The dipole polarizability of a harmonic well with a repulsive 1/r² core, in two dimensions

One particle moves in the 2D continuum with H = −½∇² + V and V = 9/(2r²) + r²/2. The positive function ψ = r³ exp(−r²/2) solves Hψ = Eψ with E = 4, and so is the ground state. For W = r cos φ, bound α = 2⟨Wψ|(H − E)⁻¹|Wψ⟩/⟨ψ|ψ⟩ from both sides, using only averages in ψ. Bounds are rounded outwards. Widths are taken from the printed bounds; other table entries, intermediate steps and diagnostics use unrounded values.

As an exception, percentages come from the printed numbers.

The density ψ² has ⟨r²⟩ = 4 and ⟨r⁴⟩ = 20. With u = rψ′/ψ, ⟨u²⟩ = 5, ⟨u²r²⟩ = 36 and ⟨u²r⁴⟩ = 300, and by parts ⟨2urᵏ⟩ = −(k + 2)⟨rᵏ⟩. The angular factor Y = cos φ has mean square 1/2, and −r²∇²Y = Y.

For a trial response Fψ, the energy above E is ½⟨|∇F|²⟩, so Hylleraas's principle reads α ≥ ⟨4FW − |∇F|²⟩. With F = f(r)Y this is (1/2)⟨4fr − f′² − f²/r²⟩. The best multiple of r gives Kirkwood's α ≥ (1/2)×8²/2 = 16. Adding r³ gives the matrix [2, 16; 16, 200] and source v = (8, 40), so f = 20r/3 − r³/3 and α ≥ (1/2)×40 = 20.

From above, take any flow J that carries the induced charge, −∇·(ψ²J) = 2ψ²W. Then ⟨4FW − |∇F|²⟩ = ⟨|J|² − |J − ∇F|²⟩, so α ≤ ⟨|J|²⟩ (Thomson's principle), with no need for a gap. For J = aY r̂ + br∇Y, any a(r) fixes b = 2r² + ra′ + (1 + 2u)a, and α ≤ (1/2)⟨a² + b²⟩. A purely angular flow gives α ≤ 2⟨r⁴⟩ = 40. For a = c, the bound is (1/2)[80 − 2×24c + Bc²], with B = 4×5 − 2 = 18. At c = 4/3 it is α ≤ 24. Two terms have B = [18, 96; 96, 680] and the source 3v, so a = 100/63 − r²/21 and α ≤ 500/21 ≈ 23.810.

With n terms on each side (powers 1, 3, 5, 7, … in f, and one lower in a):
n | ms | α ≥ | α ≤ | width/α
1 | 0.7 | 16.0 | 24.0 | 34%
2 | 2 | 20.0 | 23.9 | 16%
3 | 4 | 21.7 | 23.8 | 8.9%
4 | 6 | 22.5 | 23.8 | 5.5%
6 | 16 | 23.22 | 23.71 | 2.1%
8 | 30 | 23.45 | 23.70 | 1.1%
12 | 82 | 23.610 | 23.694 | 0.36%

Before rounding, the width is exactly ⟨|J − ∇F|²⟩. Kirkwood's value, 16, is 32% too low. Read backwards with the last row, Unsöld's α ≤ 2⟨W²⟩/Δ limits the gap Δ from E to this channel's spectrum to at most 0.1695.